Kambe's coupling scheme for a Heisenberg magnet on a graph of five sites and five bonds

Site i has spin sᵢ and spin vector Sᵢ (ħ = 1). Find the lowest eigenvalue E₀, and the fields h at which the magnetization jumps when −hΣᵢ Sᵢᶻ is added, for
  (a) H = 2S₁·S₂ + 3S₁·S₅ + 3S₂·S₅ + 3S₃·S₅ + 3S₄·S₅, with spin 1/2 on sites 1, 2 and 5; 1 on sites 3 and 4
  (b) H = S₁·S₂ + 2S₁·S₅ + 2S₂·S₅ + 2S₃·S₅ + 2S₄·S₅, with spin 2 on sites 1 and 2; 1 on sites 3, 4 and 5
  (c) H = 5S₁·S₂ + 2S₁·S₅ + 2S₂·S₅ + 2S₃·S₅ + 2S₄·S₅, with spin 1/2 on sites 1, 2, 3 and 4; 1 on site 5
  (d) H = 6S₁·S₂ + S₁·S₅ + S₂·S₅ + S₃·S₅ + S₄·S₅, with all spins 1/2

(a) Let A = S₁ + S₂, B = S₃ + S₄, C = A + B, S = C + S₅. Then
  H = 2S₁·S₂ + 3C·S₅ = A² − (3/2)C² + (3/2)S² − 21/8.
These squares commute, a group of spin p has the square p(p + 1), and only the triangle rule ties their spins. For each spin of each group, keep the least sum of the terms within it, with the spins of its two parts that reach it:
  For A, spin 0 gives 0; 1 gives 2
  For B, spin 0 gives 0; 1 gives 0; 2 gives 0
  For C, spin 0 from (0, 0) gives 0; 1 from (0, 1) gives −3; 2 from (0, 2) gives −9; 3 from (1, 2) gives 2 − 18 = −16
  For S, spin 1/2 from (1, 1/2) gives −3 + 9/8 = −15/8; 3/2 from (2, 1/2) gives −9 + 45/8 = −27/8; 5/2 from (3, 1/2) gives −16 + 105/8 = −23/8; 7/2 from (3, 1/2) gives −16 + 189/8 = 61/8

So E₀ = −27/8 − 21/8 = −6, at total spin 3/2. Minimizing each square separately would give −39/2, 225% too low. The slopes of the lower convex hull of the last line are the fields: the magnetization jumps to 5/2 at h = 1/2 and to 7/2 at h = 21/2.

(b) With the same groups,
  H = S₁·S₂ + 2C·S₅ = (1/2)A² − C² + S² − 8.
The least partial sums are
  For A, spin 0 gives 0; 1 gives 1; 2 gives 3; 3 gives 6; 4 gives 10
  For B, spin 0 gives 0; 1 gives 0; 2 gives 0
  For C, spin 0 from (0, 0) gives 0; 1 from (0, 1) gives −2; 2 from (0, 2) gives −6; 3 from (1, 2) gives 1 − 12 = −11; 4 from (2, 2) gives 3 − 20 = −17; 5 from (3, 2) gives 6 − 30 = −24; 6 from (4, 2) gives 10 − 42 = −32
  For S, spin 0 from (1, 1) gives −2; 1 from (2, 1) gives −6 + 2 = −4; 2 from (3, 1) gives −11 + 6 = −5; 3 from (4, 1) gives −17 + 12 = −5; 4 from (5, 1) gives −24 + 20 = −4; 5 from (6, 1) gives −32 + 30 = −2; 6 from (6, 1) gives −32 + 42 = 10; 7 from (6, 1) gives −32 + 56 = 24

So E₀ = −5 − 8 = −13, at total spin 2 or 3. Minimizing each square separately would give −50, 285% too low. The magnetization jumps to 4 at h = 1, to 5 at h = 2, to 6 at h = 12 and to 7 at h = 14.

(c) With the same groups,
  H = 5S₁·S₂ + 2C·S₅ = (5/2)A² − C² + S² − 23/4.
The least partial sums are
  For A, spin 0 gives 0; 1 gives 5
  For B, spin 0 gives 0; 1 gives 0
  For C, spin 0 from (0, 0) gives 0; 1 from (0, 1) gives −2; 2 from (1, 1) gives 5 − 6 = −1
  For S, spin 0 from (1, 1) gives −2; 1 from (1, 1) gives −2 + 2 = 0; 2 from (1, 1) gives −2 + 6 = 4; 3 from (2, 1) gives −1 + 12 = 11

So E₀ = −2 − 23/4 = −31/4, at total spin 0. Minimizing each square separately would give −47/4, 52% too low. The magnetization jumps to 1 at h = 2, to 2 at h = 4 and to 3 at h = 7.

(d) With the same groups,
  H = 6S₁·S₂ + C·S₅ = 3A² − (1/2)C² + (1/2)S² − 39/8.
The least partial sums are
  For A, spin 0 gives 0; 1 gives 6
  For B, spin 0 gives 0; 1 gives 0
  For C, spin 0 from (0, 0) gives 0; 1 from (0, 1) gives −1; 2 from (1, 1) gives 6 − 3 = 3
  For S, spin 1/2 from (1, 1/2) gives −1 + 3/8 = −5/8; 3/2 from (1, 1/2) gives −1 + 15/8 = 7/8; 5/2 from (2, 1/2) gives 3 + 35/8 = 59/8

So E₀ = −5/8 − 39/8 = −11/2, at total spin 1/2. Minimizing each square separately would give −15/2, 36% too low. The magnetization jumps to 3/2 at h = 3/2 and to 5/2 at h = 13/2.